Freezing one spin at a time: a lower bound for a 14-site piece of the square lattice in the Hubbard model

The sites, with one orbital each, lie on a square grid:

 1   2   3
     4   5   6   7   8
             9  10  11  12
                    13  14

The 17 nearest-neighbour bonds are 1–2–3, 4–5–6–7–8, 9–10–11–12, 13–14, 2–4, 3–5, 6–9, 7–10, 8–11, 11–13 and 12–14. The Hamiltonian is H = −Σ tᵢⱼhᵢⱼ + U Σ nᵢ↑nᵢ↓, where hᵢⱼ = Σσ (c†ᵢσ cⱼσ + h.c.) hops along a bond. The hopping tᵢⱼ is 0.5 on 2–3 and 2–4, and 1 on the other bonds, with U = 4.

We bound E₀, the lowest energy of this finite lattice model with 12 electrons, from below using only 14×14 matrices.

Bounds are rounded outwards (lower ones down, upper ones up), unless marked “about”. Gaps and percentages come from the printed numbers.

The one-electron levels are ±2.670, ±2.049, ±1.602, ±1, ±0.714, ±0.320 and 0 (twice), so 12 free electrons close a shell below a gap of 0.320. Minimizing the one-body part and the interaction separately gives about −16.71. From above, the best determinant found, which breaks spin symmetry with |n↑ − n↓| up to 0.87, gives −8.403 and a matrix-product state of bond dimension 200 gives E₀ ≤ −9.890, a correlation energy of 1.487.

Every multiplet has a state with six electrons of each spin. Write H = H↑ + H↓, where H↑ has the up spins' one-body terms and half of the interaction. The down electrons don't move in H↑ (a Falicov–Kimball model), so its minimum is found by freezing them on six sites, raising those by 2, and filling the lowest six levels. H↓ has the same minimum. There are 3,003 patterns, in 1,629 symmetry classes, and all were bounded in interval arithmetic in 0.09 s. These are the lowest eight and the highest two. A bond is cut if just one of its ends holds a frozen electron.

frozen on | equivalent patterns | bonds cut | moving electrons there | energy ≥
{1, 3, 4, 10, 12, 13} | 1 | 12 | 0.74 | −5.8635
{1, 3, 4, 8, 12, 13} | 1 | 11 | 0.72 | −5.8598
{3, 4, 8, 10, 12, 13} | 1 | 13 | 0.76 | −5.8564
{1, 3, 4, 9, 12, 13} | 1 | 11 | 0.72 | −5.8495
{1, 3, 4, 6, 12, 13} | 1 | 12 | 0.77 | −5.8263
{3, 4, 6, 8, 12, 13} | 1 | 13 | 0.77 | −5.8089
{3, 4, 6, 10, 12, 13} | 1 | 14 | 0.81 | −5.8086
{3, 4, 6, 9, 12, 13} | 1 | 11 | 0.75 | −5.7921
{2, 5, 7, 8, 10, 11} | 1 | 10 | 0.72 | −4.6475
{2, 5, 6, 7, 9, 10} | 1 | 7 | 0.70 | −4.6441

With {1, 3, 4, 10, 12, 13} frozen, the filled levels are −2.298, −1.597, −0.923, −0.643, −0.329 and −0.073, and the next is 0.926. Before rounding, the filled levels add up to the table's first energy, so E₀ ≥ 2×(−5.8635) = −11.7270. That closes 73% of the distance from −16.71 to the upper bound and leaves 124% of the correlation energy.

Nothing yet makes the frozen and the moving electrons share one density, as the two spins do at Sᶻ = 0 in any multiplet. Adding Σ wᵢ(nᵢ↑ − nᵢ↓) to H↑ and subtracting it from H↓ leaves H unchanged, and keeps the halves mirror images. A moving electron now pays wᵢ and a frozen one −wᵢ. The table gives mean densities per spin and site for the pattern above, each rounded on its own, and tuned values of w, with w₁ = 0.

equivalent sites | frozen | moving | trial state | w
1 | 1 | 0.13 | 0.48 | 0
2 | 0 | 0.83 | 0.48 | 0.05
3, 4 | 1 | 0.10 | 0.46 | −0.07
5 | 0 | 0.72 | 0.44 | 0.1
6 | 0 | 0.44 | 0.38 | 0.04
7 | 0 | 0.64 | 0.36 | 0.02
8 | 0 | 0.46 | 0.41 | 0.01
9 | 0 | 0.68 | 0.41 | 0.02
10 | 1 | 0.15 | 0.36 | 0
11 | 0 | 0.69 | 0.39 | 0.06
12, 13 | 1 | 0.13 | 0.47 | −0.05
14 | 0 | 0.80 | 0.43 | 0.01

lowest patterns now | bonds cut | filled levels' sum ≥ | Σw over the pattern | energy ≥
{3, 4, 6, 7, 11, 14} | 14 | −5.4758 | −0.01 | −5.4658
{3, 4, 6, 10, 11, 14} | 14 | −5.4941 | −0.03 | −5.4641
{1, 3, 4, 9, 12, 13} | 11 | −5.6839 | −0.22 | −5.4639
{2, 3, 7, 8, 9, 14} | 10 | −5.4238 | 0.04 | −5.4638
{3, 7, 8, 9, 11, 14} | 11 | −5.4133 | 0.05 | −5.4633
{1, 2, 5, 7, 8, 9} | 10 | −5.2631 | 0.2 | −5.4631

So E₀ ≥ 2×(−5.4658) = −10.9316, and the gap shrinks by 43%, to 70% of the correlation energy. For other U and electron numbers N the same steps give:

U | N | a lowest pattern at w = 0 | bonds cut | E₀ ≥ | with tuned w | E₀ ≤ (determinant)
−4 | 12 | {2, 5, 7, 9, 11, 14} | 17 | −33.423 | −32.895 | −30.780
0.5 | 12 | {3, 4, 6, 10, 12, 13} | 14 | −15.772 | −15.449 | −15.336
2 | 12 | {3, 4, 8, 10, 12, 13} | 13 | −13.606 | −12.880 | −11.539
8 | 12 | {1, 3, 4, 9, 12, 13} | 11 | −9.793 | −9.003 | −5.850
16 | 12 | {1, 2, 3, 4, 5, 8} | 3 | −8.804 | −8.020 | −4.982
4 | 6 | {1, 2, 8} | 4 | −12.103 | −11.227 | −10.059
4 | 8 | {1, 2, 3, 12} | 4 | −12.962 | −12.365 | −10.491
4 | 10 | {3, 4, 12, 13, 14} | 6 | −12.859 | −12.078 | −9.607
4 | 14 | {2, 5, 6, 8, 10, 12, 13} | 16 | −9.164 | −9.164 | −6.780
4 | 16 | {2, 5, 6, 7, 8, 9, 11, 14} | 12 | −3.727 | −2.932 | −0.403
4 | 18 | {1, 2, 5, 6, 7, 8, 9, 10, 11} | 6 | 3.141 | 3.922 | 6.393